Sharing out the kinetic energy in LiHe₂H₄¹⁰⁺ as a piece of the body-centred cubic lattice

Nuclei 1–7, of charges 1, 3, 2, 1, 1, 2, 1, are fixed at (0,2,1), (1,1,0), (1,3,0), (2,0,1), (2,2,1), (3,1,0) and (3,3,2), in units of 0.5/√3. An electron in ℝ³, at distances r₁, …, r₇ from them, has H = −½Δ − 1/r₁ − 3/r₂ − 2/r₃ − 1/r₄ − 1/r₅ − 2/r₆ − 1/r₇ in atomic units. How well do fragments of fewer than 7 nuclei bound its ground energy E from below?

Bounds are rounded outwards (lower ones down, upper ones up). Gaps, and the percentages of them closed, come from the printed bounds.

The point group Cs makes the sites within {1,4} and {3,6} equivalent. The distances are
site | to 1 | to 2 | to 3 | to 4 | to 5 | to 6 | to 7
1 | 0 | 0.5 | 0.5 | 0.816 | 0.577 | 0.957 | 0.957
2 | 0.5 | 0 | 0.577 | 0.5 | 0.5 | 0.577 | 1
3 | 0.5 | 0.577 | 0 | 0.957 | 0.5 | 0.816 | 0.816
5 | 0.577 | 0.5 | 0.5 | 0.577 | 0 | 0.5 | 0.5
7 | 0.957 | 1 | 0.816 | 0.957 | 0.5 | 0.816 | 0

If H is an average of Hamiltonians with charges on fewer sites, E is at least the average of their ground energies, since H's ground state is a trial state for each of these fragments. If each fragment's weight is shared among its images under Cs, it's enough to match the total charges 2 on {1,4}, 3 on {2}, 4 on {3,6}, 1 on {5} and 1 on {7}. Single atoms do best with charge 11 each and the weights 2/11, 3/11, 4/11, 1/11 and 1/11, which gives E ≥ −60.5. For more sites, a search with linear programs picks weights, and charges in steps of 0.5. Beyond pairs it skips some sets of sites, favouring the most spread out. Pairs are certified in spheroidal coordinates, larger fragments by Birman–Schwinger.

With nearest-neighbour pairs:
−½Δ − 3/r₁ − 8/r₂ (sites 0.5 apart) ≥ −38.10, weight 3/8
−½Δ − 3/r₁ − 8/r₃ (sites 0.5 apart) ≥ −38.10, weight 7/24
−½Δ − 8/r₃ − 3/r₅ (sites 0.5 apart) ≥ −38.10, weight 5/24
−½Δ − 3/r₅ − 8/r₇ (sites 0.5 apart) ≥ −38.10, weight 1/8
The charges add up: (3/8)(3) + (7/24)(3) = 2 on {1,4}; (3/8)(8) = 3 on {2}; (7/24)(8) + (5/24)(8) = 4 on {3,6}; (5/24)(3) + (1/8)(3) = 1 on {5}; (1/8)(8) = 1 on {7}. So E ≥ −(3/8)(38.10) − (7/24)(38.10) − (5/24)(38.10) − (1/8)(38.10) ≥ −38.10.

With all pairs:
−½Δ − 5.5/r₁ − 5.5/r₆ (sites 0.957 apart) ≥ −21.49, weight 4/11
−½Δ − 5.5/r₂ − 5.5/r₃ (sites 0.577 apart) ≥ −26.82, weight 2/11
−½Δ − 5.5/r₂ − 5.5/r₅ (sites 0.5 apart) ≥ −28.73, weight 2/11
−½Δ − 5.5/r₂ − 5.5/r₇ (sites 1 apart) ≥ −21.15, weight 2/11
−½Δ − 5.5/r₃ − 5.5/r₆ (sites 0.816 apart) ≥ −22.90, weight 1/11
The charges add up: (4/11)(5.5) = 2 on {1,4}; (2/11)(5.5) + (2/11)(5.5) + (2/11)(5.5) = 3 on {2}; (4/11)(5.5) + (2/11)(5.5) + (1/11)(11) = 4 on {3,6}; (2/11)(5.5) = 1 on {5}; (2/11)(5.5) = 1 on {7}. So E ≥ −(4/11)(21.49) − (2/11)(26.82) − (2/11)(28.73) − (2/11)(21.15) − (1/11)(22.90) ≥ −23.85.

With triples:
−½Δ − 2.5/r₁ − 4/r₂ − 4.5/r₇ (sites 0.5, 0.957, 1 apart) ≥ −18.40, weight 4/75
−½Δ − 3.5/r₁ − 3.5/r₄ − 3.5/r₅ (sites 0.816, 0.577, 0.577 apart) ≥ −19.59, weight 28/165
−½Δ − 4/r₁ − 4/r₄ − 4/r₅ ≥ −23.54, weight 14/165
−½Δ − 4/r₂ − 3.5/r₃ − 3.5/r₆ (sites 0.577, 0.577, 0.816 apart) ≥ −21.27, weight 49/100
−½Δ − 4/r₂ − 3/r₃ − 4/r₇ (sites 0.577, 1, 0.816 apart) ≥ −18.52, weight 19/100
−½Δ − 5.5/r₂ − 5.5/r₅ (sites 0.5 apart) ≥ −28.73, weight 2/165
The charges add up: (4/75)(2.5) + (28/165)(7) + (14/165)(8) = 2 on {1,4}; (4/75)(4) + (49/100)(4) + (19/100)(4) + (2/165)(5.5) = 3 on {2}; (49/100)(7) + (19/100)(3) = 4 on {3,6}; (28/165)(3.5) + (14/165)(4) + (2/165)(5.5) = 1 on {5}; (4/75)(4.5) + (19/100)(4) = 1 on {7}. So E ≥ −(4/75)(18.40) − (28/165)(19.59) − (14/165)(23.54) − (49/100)(21.27) − (19/100)(18.52) − (2/165)(28.73) ≥ −20.60.

With quadruples:
−½Δ − 3/r₁ − 3.5/r₂ − 3.5/r₆ − 2.5/r₇ (sites 0.5, 0.957, 0.957, 0.577, 1, 0.816 apart) ≥ −21.43, weight 4/33
−½Δ − 3.5/r₁ − 3.5/r₂ − 4/r₆ − 2/r₇ ≥ −23.08, weight 122/1155
−½Δ − 3.5/r₁ − 3.5/r₄ − 3.5/r₅ (sites 0.816, 0.577, 0.577 apart) ≥ −19.59, weight 19/105
−½Δ − 3.5/r₂ − 3/r₃ − 3/r₆ − 0.5/r₇ (sites 0.577, 0.577, 1, 0.816, 0.816, 0.816 apart) ≥ −17.95, weight 92/1155
−½Δ − 3.5/r₂ − 3/r₃ − 3/r₆ − 1/r₇ ≥ −18.54, weight 103/231
−½Δ − 5.5/r₂ − 5.5/r₅ (sites 0.5 apart) ≥ −28.73, weight 1/15
The charges add up: (4/33)(3) + (122/1155)(3.5) + (19/105)(7) = 2 on {1,4}; (4/33)(3.5) + (122/1155)(3.5) + (92/1155)(3.5) + (103/231)(3.5) + (1/15)(5.5) = 3 on {2}; (4/33)(3.5) + (122/1155)(4) + (92/1155)(6) + (103/231)(6) = 4 on {3,6}; (19/105)(3.5) + (1/15)(5.5) = 1 on {5}; (4/33)(2.5) + (122/1155)(2) + (92/1155)(0.5) + (103/231)(1) = 1 on {7}. So E ≥ −(4/33)(21.43) − (122/1155)(23.08) − (19/105)(19.59) − (92/1155)(17.95) − (103/231)(18.54) − (1/15)(28.73) ≥ −20.20.

All 7 nuclei together, with 9 Sturmian shells each, give −18.808 ≤ E ≤ −18.769 in 1.7 s. Gaps are measured from −18.769.
fragments | site sets tried | lower | gap/(−E) | previous gap closed | added time
atoms | 5 | −60.5 | 222% | – | –
nearest-neighbour pairs | 5 | −38.10 | 103% | 54% | 0.8 s
all pairs | 13 | −23.85 | 27% | 74% | 0.7 s
triples | 11 | −20.60 | 9.8% | 64% | 37 s
quadruples | 9 | −20.20 | 7.6% | 22% | 32 s

By weight, the chosen pairs are 0.800 apart, against 0.686 over all 21 pairs. Searching again without one pair and its equivalents takes −23.85 to −24.88 for {2,7}, −24.45 for {2,5}, −24.36 for {1,6}, −24.35 for {2,3} and −24.20 for {3,6}. The pair bound lets each fragment choose its own state, with these uncertified moments:
state | ⟨−½Δ⟩ | ⟨1/r⟩ at 1,4 | ⟨1/r⟩ at 2 | ⟨1/r⟩ at 3,6 | ⟨1/r⟩ at 5 | ⟨1/r⟩ at 7
{1,6}, charges 5.5, 5.5 | 13.5 | 3.18 | – | 3.18 | – | –
{2,3}, charges 5.5, 5.5 | 14.0 | – | 3.71 | 3.71 | – | –
{2,5}, charges 5.5, 5.5 | 15.0 | – | 3.97 | – | 3.97 | –
{2,7}, charges 5.5, 5.5 | 13.6 | – | 3.16 | – | – | 3.16
{3,6}, charges 5.5, 5.5 | 13.2 | – | – | 3.28 | – | –
all 7 | 6.4 | 1.93 | 3.18 | 2.02 | 2.45 | 1.23
On average they pay 13.9 of kinetic energy for 37.8 of attraction, where the real state pays 6.4 for 25.2.